Ground state of 11 particles with the inverse-cube repulsion 1/r³ in an annulus

11 identical classical particles are confined to the flat annulus 0.5 ≤ ρ ≤ 1. Each of the 55 pairs adds v = 1/r³, with r the straight-line distance. Enclose the lowest energy E₀ over all configurations.

Bounds, including the cost of any other n, are rounded outwards (lower ones down, upper ones up). Gaps come from the printed bounds.

The tangent in r² at r = 1.48 gives v ≥ 0.77117 − 0.21125r² (rounded outwards). All points lie in a ball of squared radius 1, so Σ_pairs r² ≤ 121, and E₀ ≥ 16.8. A regular 11-gon at ρ = 1 has the distances 0.563, 1.081, 1.511, 1.819, 1.98. Unrounded, they give v = 5.5898, 0.79101, 0.28959, 0.16608, 0.12890, so E₀ ≤ 76.62.

The best of 600 numerical descents (one mirror line), with its particles grouped by ρ, and with distances and energies from the unrounded positions:
particles | ρ | azimuths φ (°) | nearest r | Σv within
2 | 0.5 | 99 261 | 0.576 | 1.036
9 | 1 | 0 37 75 123 161 199 237 285 323 | 0.58 to 0.64 | 36.712
Pairs between rows add 30.884. The total, verified and rounded up, gives E₀ ≤ 68.64.

Let K(x, x′) = Σ_m K_m(ρ, ρ′) cos m(φ − φ′). If each K_m is a positive semidefinite form in a few functions of ρ, then Σ_ij K, with i = j included, is a sum of squares. Subtracting it and sharing the one-body terms among the pairs gives E₀ ≥ 55 min [v − 2K(x, x′) + W(x) + W(x′)] with W = −K(x, x)/10. With functions adapted to the trial configuration above, a semidefinite program picks K at sampled positions, and the minimum is then bounded rigorously on small cells that cover all positions. Its dual, the relaxed optimum, is a pair distribution that no configuration need have. The table gives its (uncertified) particle count and mean ρ in zones cut midway between the rows above. Gaps are relative to 11a|v′(a)| = 168, with a = 0.581 the median nearest distance.
functions for m = 0, 1, … | relaxed optimum | lower bound | gap | seconds
2 1 1 1 | 0.01 at 0.63, 10.99 at 1 | 40.9 | 17% | 4.0
3 2 1 1 1 1 | 1.48 at 0.5, 9.52 at 1 | 60.24 | 5.0% | 4.5
4 3 2 2 2 1 1 1 1 | 2.5 at 0.5, 8.5 at 1 | 66.15 | 1.5% | 4.7
5 4 3 3 3 3 2 2 2 1 1 1 1 | 2.19 at 0.5, 8.81 at 1 | 67.95 | 0.41% | 4.8
6 5 5 5 5 4 4 4 3 3 3 2 2 2 1 1 1 1 | 2.21 at 0.5, 8.79 at 1 | 68.02 | 0.37% | 5.5

A harmonic costs nothing on a thin ring where its own sum vanishes. On the trial's largest row, the unrounded angles give Σ_ij cos m(φ − φ′) = 0.01, 0.31, 0.06, 0.22, 0.27, 0.35, 2.27, 0.87, 65.28, 0.83, 12.11, 0.41, 1.95, 1.09 for m = 1 to 14. Of the best kernel's gap of 0.62 (with shares from unrounded values), 62% is the trial's Σ_ij K, led by m = 2 (26%), m = 7 (9%), m = 1 (7%) and m = 0 (6%). Passing from sampled positions to whole cells loses 3%, and the rest is pairs above the minimum.

The number n of particles with ρ < 0.75 is 2 in the trial and 2.21 in the best kernel's relaxed optimum. Once n is fixed, pairs with two, one or no particles there can have separate minima. For n = 2 a new kernel gives 1 × 0.34064 + 18 × 1.31201 + 36 × 1.22396 ≥ 68.01. One more kernel is made for n = 0 to 1 together and one for n = 3 to 11 together (15 s in all), and each n takes the best bound from any kernel, the earlier ones included:
n | E, at least
0 | 74.67
1 | 70.50
2 | 68.02
3 | 69.19
4 | 71.90
5 to 11 | 74.23
Every ground state thus has n = 2, and any other n costs at least 0.55 more. In all, 68.02 ≤ E₀ ≤ 68.64, a gap of 0.37% against the tangent's 31%.